Charge transfer with three strictly correlated electrons on 8 sites of a square lattice

A finite lattice model has three electrons, at most one per site. The sites are A (0,0), B (2,0), C (0,1), D (1,1), E (2,1), F (3,1), G (0,2), H (3,2):

  A   B
  C D E F
  G     H

The Coulomb pair energy 60/r is rounded to w = 60, 42, 30, 27, 21, 20, 19, 17 at squared distances r² = 1, 2, 4, 5, 8, 9, 10, 13. For 0 ≤ x ≤ 0.6 the mean occupations are ρ = A 0.55, B 0.25, C 0.45, D 0.4, E 0.6 − x, F 0.45, G 0.3, H x. A plan is a mixture of configurations (lists of occupied sites) with these means, and V(x) is the least mean repulsion of any plan.

The pair energies are
   B  C  D  E  F  G  H
A 30 60 42 27 19 30 17
B    27 42 60 42 21 27
C       60 30 20 60 19
D          60 30 42 27
E             60 27 42
F                19 60
G                   20

Lower bounds. For a potential u on the sites, let c be the least of repulsion minus summed u over the 56 configurations. Averaging over a plan gives V(x) ≥ c + Σ u_i ρ_i(x), a line of slope u_H − u_E. Each u below is optimal at the stated x, and a configuration that attains c is in brackets.
1. At x = 0, u = (12, 26, 31, 47, 47, 19, 12, 0) has c = 91 − 78 = 13 (ADF) and Σuρ = 86.2 − 47x, so V ≥ 99.2 − 47x.
2. At x = 0.6, u = (11, 0, 31, 33, 18, 26, 11, 22) has c = 86 − 66 = 20 (ADH) and Σuρ = 59 + 4x, so V ≥ 79 + 4x.
3. Lines 1 and 2 cross at x ≈ 0.40, where u = (12, 3, 31, 35, 21, 5, 12, 0) has c = 91 − 52 = 39 (ADF) and Σuρ = 53.75 − 21x, so V ≥ 92.75 − 21x.
4. Lines 1 and 3 cross at x ≈ 0.25, where u = (26, 26, 45, 47, 44, 16, 12, 0) has c = 117 − 115 = 2 (ACE) and Σuρ = 97.05 − 44x, so V ≥ 99.05 − 44x.
5. Lines 3 and 4 cross at x ≈ 0.27, where u = (14, 14, 33, 35, 32, 16, 12, 0) has c = 91 − 65 = 26 (ADF) and Σuρ = 70.05 − 32x, so V ≥ 96.05 − 32x.

Upper bounds. At both ends, and wherever the highest line changes, a plan attains it:
x = 0: 0.3 AEG + 0.25 ADF + 0.25 BCE + 0.15 CDF + 0.05 CEF costs 0.3·84 + 0.25·91 + 0.25·117 + 0.15·110 + 0.05·110 = 99.2.
Lines 1 and 4, x = 0.15/3 = 0.05: 0.3 AEG + 0.25 ADF + 0.2 BCE + 0.15 CDF + 0.05 BCF + 0.05 CEH costs 0.3·84 + 0.25·91 + 0.2·117 + 0.15·110 + 0.05·89 + 0.05·91 = 96.85.
Lines 4 and 5, x = 3/12 = 0.25: 0.3 AEG + 0.25 ADF + 0.2 BCH + 0.15 CDF + 0.05 BCF + 0.05 CEH costs 0.3·84 + 0.25·91 + 0.2·73 + 0.15·110 + 0.05·89 + 0.05·91 = 88.05.
Lines 5 and 3, x = 3.3/11 = 0.3: 0.25 ADF + 0.25 AEG + 0.25 BCH + 0.15 CDF + 0.05 AFG + 0.05 CEH costs 0.25·91 + 0.25·84 + 0.25·73 + 0.15·110 + 0.05·68 + 0.05·91 = 86.45.
Lines 3 and 2, x = 13.75/25 = 0.55: 0.3 AFG + 0.25 ADH + 0.25 BCH + 0.15 CDF + 0.05 CEH costs 0.3·68 + 0.25·86 + 0.25·73 + 0.15·110 + 0.05·91 = 81.2.
x = 0.6: 0.3 AFG + 0.25 ADH + 0.25 BCH + 0.1 CDF + 0.05 CDH + 0.05 CFH costs 0.3·68 + 0.25·86 + 0.25·73 + 0.1·110 + 0.05·106 + 0.05·99 = 81.4.
Mixing neighbouring plans attains it in between, so V is exact throughout. Its greatest sag below its end-to-end chord is 3.85, and relative to that the largest gap was 99.949% with 2 lines, 15% with 3 and 7.5% with 4.

At a kink two potentials are optimal, so their difference stops a combination of counts n from fluctuating:
x | slope | in every optimal plan
0.05 | −47 → −44 | 14n(AC) − 3n(EF) = 11
0.25 | −44 → −32 | n(FGH) = 1
0.3 | −32 → −21 | 11n(DGH) + 9n(AC) = 20
0.55 | −21 → 4 | 25n(H) + 24n(F) + 3n(C) + 2n(AG) + n(D) = 28, and also n(FH) = 1
For any bias b between −21 and 4, V(x) − bx is least at x = 0.55.